A gap from dropping squares of the density: one N–O σ bond and one lone pair of methoxyamine with its C–O–N–H7 dihedral at 30°

Methoxyamine (CH₅NO, SMILES CON), turned about its O–N bond so that the dihedral C–O–N–H7 is 30° (from 123°). Bond lengths in Å: O–N 1.43. We keep 4 electrons in 3 localized RHF/cc-pVDZ orbitals, and freeze the other 22. Filled in the mean field: 1 = σ(O–N), 2 = p(O). Empty: 3 = σ*(O–N).
H = Σ h_pq E_pq + ½ Σ (pq|rs) (E_pq E_rs − δ_qr E_ps), where E_pq = a†_p↑ a_q↑ + a†_p↓ a_q↓. It is defined by these rounded integrals, in millihartree, with h_pq = h_qp and (pq|rs) = (qp|rs) = (rs|pq). Any others are small, and are set to zero.
h11 = −2772, h22 = −2443, h33 = −1832, h12 = 2, h13 = −380, h23 = 1
(11|11) = 762, (11|22) = 597, (11|33) = 698, (22|22) = 773, (22|33) = 562, (33|33) = 705
(12|12) = 38, (13|13) = 203, (23|23) = 26
(11|13) = 51, (22|12) = −1, (22|13) = 179, (22|23) = −1, (33|12) = −1, (33|13) = 7
(12|23) = 28

The aim is a proved window on the lowest singlet level, with a gap that comes from an operator below H whose levels can be written down. The exact low levels and their states were computed first, by diagonalization. No proof relies on them, but they were used to pose the problem, and help to choose where to start, which bounds to try or keep and when to stop. A ket such as |2ud⟩ is the normalized, spin-adapted configuration with those occupations n1, n2, …, where u and d are single electrons that raise and lower the running spin by ½ (Condon–Shortley phases, creators in orbital order). Numbers are shown rounded, so 0.00 need not be exactly zero, and bounds are rounded outwards. Any number whose inputs aren't all shown comes from unrounded values, and a list of the lowest or largest may stop within a tie.

Setting up
E₁ ≤ E₂ ≤ … are the levels of H on the 6 singlet configurations of 4 electrons.
Measure energies from ⟨220|H|220⟩ = 2h11 + 2h22 + (11|11) + (22|22) + 4(11|22) − 2(12|12) = −2·2772 − 2·2443 + 762 + 773 + 4·597 − 2·38 = −6583. The mean field of |220⟩, F_pq = h_pq + Σ_r n_r [(pq|rr) − ½(pr|rq)], has F11 = −854, F22 = −514 and F33 = 459, with the rest at most 1 in size.
The diagonal energies:
  |220⟩ at 0
  ⟨2ud|H|2ud⟩ = F33 − F22 − (22|33) + 2(23|23) = 459 + 514 − 562 + 2·26 = 463 (p(O) → σ*)
  ⟨u2d|H|u2d⟩ = F33 − F11 − (11|33) + 2(13|13) = 459 + 854 − 698 + 2·203 = 1021 (σ → σ*)
  ⟨202|H|202⟩ = 2F33 − 2F22 + (22|22) + (33|33) − 4(22|33) + 2(23|23) = 2·459 + 2·514 + 773 + 705 − 4·562 + 2·26 = 1228 (p(O)² → σ*²)
  |ud2⟩ at 1335, |022⟩ at 1707

A trial state for E₁
Let ψ be the normalized lowest state in a trial space of selected configurations, with the mean μ (an upper bound), the residual r = (H − μ)ψ and the variance σ² = |r|². Select |220⟩. Then μ = 0.0 and σ² = 41900. Adding a configuration f, with residual r and Δ = H_ff − μ, should lower μ by the second-order gain √(Δ²/4 + r²) − Δ/2 ≈ r²/Δ. Each addition cancels its share of σ², but brings new residuals.
Candidates to add:
  |022⟩ (σ² → σ*²): r = 203, Δ = 1707, gain 24, share 98%
Add it. Then μ = −23.8 and σ² = 530. If the first level is E and the second is at least β > μ, then ⟨(H − E)(H − β)⟩ ≥ 0 gives Temple's bound E ≥ μ − σ²/(β − μ), whose last term is the loss.

Dropping every square
For any occupations ν, put ρ_pp = n_p − ν_p and, for p < q, ρ_pq = E_pq + E_qp. With a and b running over these pairs, H = c + Σ u_a ρ_a + W, where W = ½ Σ (a|b) ρ_a ρ_b and u_pq = h_pq + Σ_r [ν_r (pq|rr) − ½(pr|rq)]. Any part of W with a positive definite matrix is a sum of squares and can be dropped, as in Onsager's argument.
Take ν from |220⟩, so that u_pq = F_pq + ½ Σ_r (ν_r − 1)(pr|rq):
  u11 = −854 + ½(762 + 38 − 203) = −555.5
  u22 = −514 + ½(38 + 773 − 26) = −121.5
  u33 = 459 + ½(203 + 26 − 705) = 221
  u13 = 1 + ½(51 + 28 − 7) = 37
  u12 = 0.5, u23 = −0.5
There W has the mean ½ Σ (pq|pq)⟨ρ_pq²⟩ = 203 + 26 = 229, so c = −229. The matrix (a|b) is positive definite, by an exact check, so W ≥ 0. That leaves the one-electron operator 1125 + Σ u_pq E_pq. Rotating the orbitals to diagonalize u turns its diagonal into −557.3, −121.5 and 222.8. The lowest fillings in this sector:
  220, one singlet: 1125 − 2·557.26 − 2·121.5 = −232.5
  211, one singlet: −232.52 + 121.5 + 222.76 = 111.7
  202, one singlet: −232.5 + 2·121.5 + 2·222.76 = 456.0
So E₁ ≥ −233 and E₂ ≥ 111. With β = 111, E₁ ≥ −23.809 − 530/135 = −27.74.

Keeping squares within bonds
To keep more, split the orbitals into pieces, and keep back from W some squares within single pieces. Borrow ½ε ρ_pq² for each pair across pieces, with ε the least whole number that makes the rest positive definite given Σ ρ_pp = 0. For such a pair u ρ_pq − ½ε ρ_pq² ≥ −(|u| + ε) m, where m can be n_p + n_q, 2 or 4 − n_p − n_q, and we take these for ν_p + ν_q below, at and above 2. What remains is a sum of independent pieces, whose levels add.
The pieces are (1,3) and orbital 2. With nothing kept, ε = 0 and level 2 is β = 110, with three electrons in (1,3) and one electron in orbital 2. Each round scans a grid of multiples for each square, and a grid of changes to all of them at once. Each row is the best of one scan.
Changing these multiples of squares, with any others as they were (a negative one is borrowed):
  65(ρ13 − 0.1(ρ33 − ρ11))²: ε = 0, β = 177
  100(ρ11 + ρ33)²: ε = 0, β = 210
  40(ρ13 − 0.1(ρ33 − ρ11))² and 50(ρ11 + ρ33)²: ε = 0, β = 202
Keep 100(ρ11 + ρ33)². Level 2 then has three electrons in (1,3) and one electron in orbital 2.
Changing these multiples of squares:
  5(ρ13 − 0.1(ρ33 − ρ11))²: ε = 0, β = 215
  75(ρ11 + ρ33)²: ε = 0, β = 185
Keep 5(ρ13 − 0.1(ρ33 − ρ11))². Level 2 then has three electrons in (1,3) and one electron in orbital 2. Another round finds nothing worth keeping.
Keeping 5(ρ13 − 0.1(ρ33 − ρ11))² + 100(ρ11 + ρ33)², an exact check allows ε = 0. The pairs across pieces take c to −230 and the u_pp to −555, −121 and 221. Each piece's levels, for 0, 1, 2, … electrons:
  (1,3): 1510; 658, 1438; singlets 7, 796, 1566 and triplet 776; 324, 1104; 842
  orbital 2: 242; 121; 0
The lowest sums that can be a singlet:
  nothing excited: −230 + 6.7 + 0 = −223.3
  three electrons in (1,3) and one electron in orbital 2: −230 + 324.5 + 121 = 215.5
  the second singlet of (1,3): −230 + 796.4 + 0 = 566.4
So E₁ ≥ −224 and E₂ ≥ 215. With β = 215, E₁ ≥ −23.809 − 530/239 = −26.03.

Keeping the Coulomb terms
For a diagonal bound, keep back C = ½κ Σ (pp|qq) ρ_pp ρ_qq − ½η Σ ρ_pp² from W, and borrow ½ε ρ_pq² for each p < q, with ε large enough that the rest is positive definite given Σ ρ_pp = 0. Since ρ_pq is at most m = 2 − |n_p + n_q − 2| in size, H is at least the diagonal B = c + Σ u_pp ρ_pp + C − Σ |u_pq| m − ½ε Σ m². Scan 21 pairs of κ and η. With β for level 2 of B, these rows have the best pair and some others:
  κ = 0 and η = 0: ε = 0, β = 75
  κ = 0.5 and η = 40: ε = 0, β = 123.5
  κ = 0.8 and η = 10: ε = 126, β = −171
  κ = 0.8 and η = 20: ε = 64.5, β = 3
  κ = 0.8 and η = 40: ε = 0, β = 176.6
  κ = 0.8 and η = 80: ε = 0, β = 137
  κ = 0.8 and η = 160: ε = 0, β = 57
  κ = 1 and η = 40: ε = 196.5, β = −377.5
With κ = 0.8 and η = 40, an exact check allows ε = 0, and B is lowest in this sector for these occupations:
  220, one singlet: −229 + 0 + 0 − 75 + 0 = −304
  211, one singlet: −229 + 342.5 + 101.6 − 38.5 + 0 = 176.6
  121, one singlet: −229 + 776.5 − 11.6 − 75 + 0 = 460.9
So E₁ ≥ −304 and E₂ ≥ 176. With β = 176, E₁ ≥ −23.809 − 530/199.8 = −26.47.

Giving the squares back to the lowest configurations
On |220⟩ and |2ud⟩, B is −304 and 177, whereas H_ff is 0 and 463. On the rest, B ≥ 460. Of three such sets of lowest configurations that were tried, this one best combines a wide gap with a small matrix.
Let i and j run over a model space, and on the span of the other configurations let H be at least a diagonal matrix with entries b_f > e. Completing the square in their amplitudes folds them into the effective Hamiltonian M_ij = H_ij − Σ_f H_if H_fj/(b_f − e) (Löwdin's partitioning). As H − e has no more negative eigenvalues than M − e, and M falls as e rises, level k is at least the lesser of e and M's k-th eigenvalue.
Fold into |220⟩ and |2ud⟩, with b_f = B_f and e = 385. This e is a round value near the best one, which was found numerically. The largest terms:
  |202⟩: couplings 26, 1.4; H_ff = 1228, b_f − e = 475
  |u2d⟩: couplings 1.4, 0; H_ff = 1021, b_f − e = 76
  |ud2⟩: couplings 0, 199; H_ff = 1335, b_f − e = 550
  |022⟩: couplings 203, 0; H_ff = 1707, b_f − e = 818
Then:
  M11 = 0 − 203²/818 − 26²/475 − 1.4²/76 = −52
  M22 = 463 − 199²/550 − 1.4²/475 = 391
  M12 = 0 − 26·1.4/475 = −0.1
M's lower triangle:
  |220⟩: −52
  |2ud⟩: −0.1, 391
Its eigenvalues are −52 and 391. So E₂ ≥ 385. With β = 385, E₁ ≥ −23.809 − 530/409 = −25.11.

Improving the trial state for E₁
Candidates to add:
  |202⟩: r = 0.993·26 − 0.116·38 = 21.4, Δ = 1252, gain 0.37, share 86%
  |u2d⟩: r = 0.116·61 + 0.993·1.4 = 8.5, Δ = 1045, gain 0.069, share 14%
Add |202⟩, the best one of these for the window. Then μ = −24.175 and σ² = 83.6. So E₁ ≥ −24.17498 − 83.6/409 = −24.380. Instead, |u2d⟩ gives μ = −23.878, σ² = 471.2, E₁ ≥ −25.031.

Result
So E₁ lies in [−24.38, −24.174], a window of 0.206. Diagonalization gives E₁ = −24.2552 and E₂ = 420 (computed).
Temple's loss with each β, for the states with σ² = 530 and 83.6:
  no squares kept, β = 111: 3.9 and 0.62
  squares within bonds, β = 215: 2.2 and 0.35
  Coulomb terms, β = 176: 2.7 and 0.42
  folding, β = 385: 1.3 and 0.20
  the exact E₂, β = 420: 1.2 and 0.19

A second case: one N–H σ bond and one N–O σ bond of methoxyamine with its C–O–N–H7 dihedral at 30°

Methoxyamine (CH₅NO, SMILES CON), turned about its O–N bond so that the dihedral C–O–N–H7 is 30° (from 123°). Bond lengths in Å: O–N 1.43; N–H8 1.02. We keep 4 electrons in 4 delocalized RHF/cc-pVDZ orbitals, named by their main parts, and freeze the other 22. Filled in the mean field: 1 = σ(O–N) + σ(N–H8), 2 = σ(O–N) − σ(N–H8). Empty: 3 = σ*(O–N), 4 = σ*(N–H8).
Now H has these integrals:
h11 = −2665, h22 = −2311, h33 = −1690, h44 = −1430, h12 = 14, h13 = 203, h14 = −155, h23 = 32, h24 = 167, h34 = −3
(11|11) = 675, (11|22) = 588, (11|33) = 633, (11|44) = 536, (22|22) = 588, (22|33) = 558, (22|44) = 560, (33|33) = 697, (33|44) = 467, (44|44) = 649
(12|12) = 159, (13|13) = 134, (14|14) = 63, (23|23) = 101, (24|24) = 114, (34|34) = 30
(11|12) = 17, (11|13) = −68, (11|14) = 67, (11|23) = 19, (11|24) = −54, (11|34) = −9, (22|12) = −32, (22|13) = −32, (22|14) = 37, (22|23) = −16, (22|24) = −48, (22|34) = 8, (33|12) = 97, (33|13) = −28, (33|14) = 76, (33|23) = 42, (33|24) = −85, (33|34) = 28, (44|12) = −125, (44|13) = −83, (44|14) = 12, (44|23) = −75, (44|24) = −20, (44|34) = −20
(12|13) = 54, (12|14) = 11, (12|23) = 70, (12|24) = −15, (12|34) = 33, (13|14) = −32, (13|23) = 83, (13|24) = 48, (13|34) = 16, (14|23) = 7, (14|24) = −71, (14|34) = 5, (23|24) = 25, (23|34) = −3, (24|34) = −31

The aim is a proved window on the lowest singlet level, with a gap that comes from an operator below H whose levels can be written down. Again the exact levels and states were used to pose the problem, and help to choose where to start, which bounds to try or keep and when to stop.

Setting up
E₁ ≤ E₂ ≤ … are the levels of H on the 20 singlet configurations of 4 electrons.
Measure energies from ⟨2200|H|2200⟩ = 2h11 + 2h22 + (11|11) + (22|22) + 4(11|22) − 2(12|12) = −2·2665 − 2·2311 + 675 + 588 + 4·588 − 2·159 = −6655. The mean field of |2200⟩ has F11 = −973, F22 = −706, F33 = 457 and F44 = 585, with the rest at most 2 in size.
The lowest diagonal energies:
  |2200⟩ at 0
  ⟨2ud0|H|2ud0⟩ = F33 − F22 − (22|33) + 2(23|23) = 457 + 706 − 558 + 2·101 = 807
  ⟨2u0d|H|2u0d⟩ = F44 − F22 − (22|44) + 2(24|24) = 585 + 706 − 560 + 2·114 = 959
  |u2d0⟩ at 1065, |u20d⟩ at 1148, |20ud⟩ at 1518

A trial state for E₁
Select |2200⟩. Then μ = 0.0 and σ² = 80400.
Candidates to add:
  |2020⟩: r = 101, Δ = 1581, gain 6.4, share 13%
  |2002⟩: r = 114, Δ = 1807, gain 7.2, share 16%
  |ud20⟩: r = −117.4, Δ = 1890, gain 7.3, share 17%
  |uudd⟩: r = −71, Δ = 1918, gain 2.6, share 6%
  |ud02⟩: r = 100.4, Δ = 2230, gain 4.5, share 13%
  |0220⟩: r = 134, Δ = 1968, gain 9.1, share 22%
  |0202⟩: r = 63, Δ = 2422, gain 1.6, share 5%
Add all but |uudd⟩ and |0202⟩, the best five of these for μ. Then μ = −36.67 and σ² = 14200.

Dropping every square
Take ν from |2200⟩, so that u_pq = F_pq + ½ Σ_r (ν_r − 1)(pr|rq):
  u11 = −973 + ½(675 + 159 − 134 − 63) = −654.5
  u22 = −706 + ½(159 + 588 − 101 − 114) = −440
  u33 = 457 + ½(134 + 101 − 697 − 30) = 211
  u44 = 585 + ½(63 + 114 − 30 − 649) = 334
  u12 = −14.5, u13 = 13.5, u14 = 13, u23 = 13.5, u24 = −7, u34 = −5.5
There W has the mean ½ Σ (pq|pq)⟨ρ_pq²⟩ = 134 + 63 + 101 + 114 = 412, so c = −412. The rounded matrix (a|b) is positive definite, by an exact check, once 0.5 is added to each (pq|pq) with p < q. As ρ_pq² ≤ 4, this shows that W ≥ −½·0.5·4·6 = −6. That leaves the one-electron operator 1771 + Σ u_pq E_pq. Rotating the orbitals to diagonalize u turns its diagonal into −655.9, −439.3, 211.2 and 334.5. The lowest fillings in this sector:
  2200, one singlet: 1771 − 2·655.9 − 2·439.3 = −419.4
  2110, one singlet: −419.4 + 439.3 + 211.2 = 231.1
  2101, one singlet: −419.4 + 439.3 + 334.5 = 354.4
So E₁ ≥ −420 and E₂ ≥ 231. With β = 231, E₁ ≥ −36.67 − 14200/268 = −90.

Keeping the Coulomb terms
Scan 21 pairs of κ and η. With β for level 2 of B, these rows have the best pair and some others:
  κ = 0 and η = 0: ε = 0.5, β = 142.5
  κ = 0.5 and η = 0: ε = 148.5, β = −703
  κ = 0.8 and η = 0: ε = 715.5, β = −7434.5
  κ = 1 and η = 5: ε = 7762.5, β = −91994
  κ = 1 and η = 10: ε = 3766.5, β = −44052
  κ = 1 and η = 20: ε = 1769, β = −20102
  κ = 1 and η = 40: ε = 771.5, β = −8172
With κ = 0 and η = 0, an exact check allows ε = 0.5, and B is lowest in this sector for these occupations:
  2200, one singlet: −412 + 0 + 0 − 94 − 4 = −510
  2110, one singlet: −412 + 651 + 0 − 93.5 − 3 = 142.5
  2101, one singlet: −412 + 774 + 0 − 87.5 − 3 = 271.5
So E₁ ≥ −510 and E₂ ≥ 142. With β = 142, E₁ ≥ −36.67 − 14150/179 = −116.
Keeping squares within bonds was also tried, but no square gains enough to keep. Treating the lowest few configurations exactly was also tried, and gives β = 716 in the best try (computed), but the simpler bounds above are kept.

Improving the trial state for E₁
Candidates to add:
  |20ud⟩: r = 0.990·35 − 0.063·55 − 0.051·59 + 0.072·18 + … = 30.65, Δ = 1555, gain 0.60, share 7%
  |uudd⟩: r = −0.990·71 + 0.066·83 + 0.066·83 + 0.072·70 + … = −51.5, Δ = 1955, gain 1.4, share 19%
  |udud⟩: r = −0.990·55 − 0.063·59 + 0.072·39 + 0.051·29 + … = −56, Δ = 1921, gain 1.6, share 22%
  |02ud⟩: r = −0.990·45 + 0.072·59 − 0.066·23 − 0.051·18 = −43, Δ = 2056, gain 0.90, share 13%
  |0202⟩: r = 0.990·63 + 0.051·279 − 0.066·159 − 0.066·30 = 64, Δ = 2459, gain 1.7, share 29%
  |0022⟩: r = −0.066·134 − 0.066·114 − 0.072·100 − 0.051·117 + … = −33.5, Δ = 3606, gain 0.31, share 8%
Add all but |20ud⟩ and |02ud⟩, the best four of these for the window. Then μ = −41.8 and σ² = 2470. So E₁ ≥ −41.8 − 2470/273 = −50.9. Choosing by gain gives μ = −42.1, σ² = 2680, E₁ ≥ −52.0. From here, aim for a window of at most 2 on E₁.
The largest |r| are 39 on |02ud⟩, 26 on |20ud⟩ and 8.8 on |u02d⟩. This step's goal is to bring the window on E₁ below 1.8. Of the cuts on |r| that were tried (30 and 20), take the highest that meets the goal. Add all above 20, which takes the trial space from 10 to 12 configurations. Then μ = −43.13 and σ² = 294. So E₁ ≥ −43.126 − 294/274 = −44.20.

Result
So E₁ lies in [−44.2, −43.12], a window of 1.08. Diagonalization gives E₁ = −43.317 and E₂ = 748 (computed).
Temple's loss with each β, for the states with σ² = 14200 and 294:
  no squares kept, β = 231: 53 and 1.1
  Coulomb terms, β = 142: 79 and 1.6
  the exact E₂, β = 748: 18 and 0.37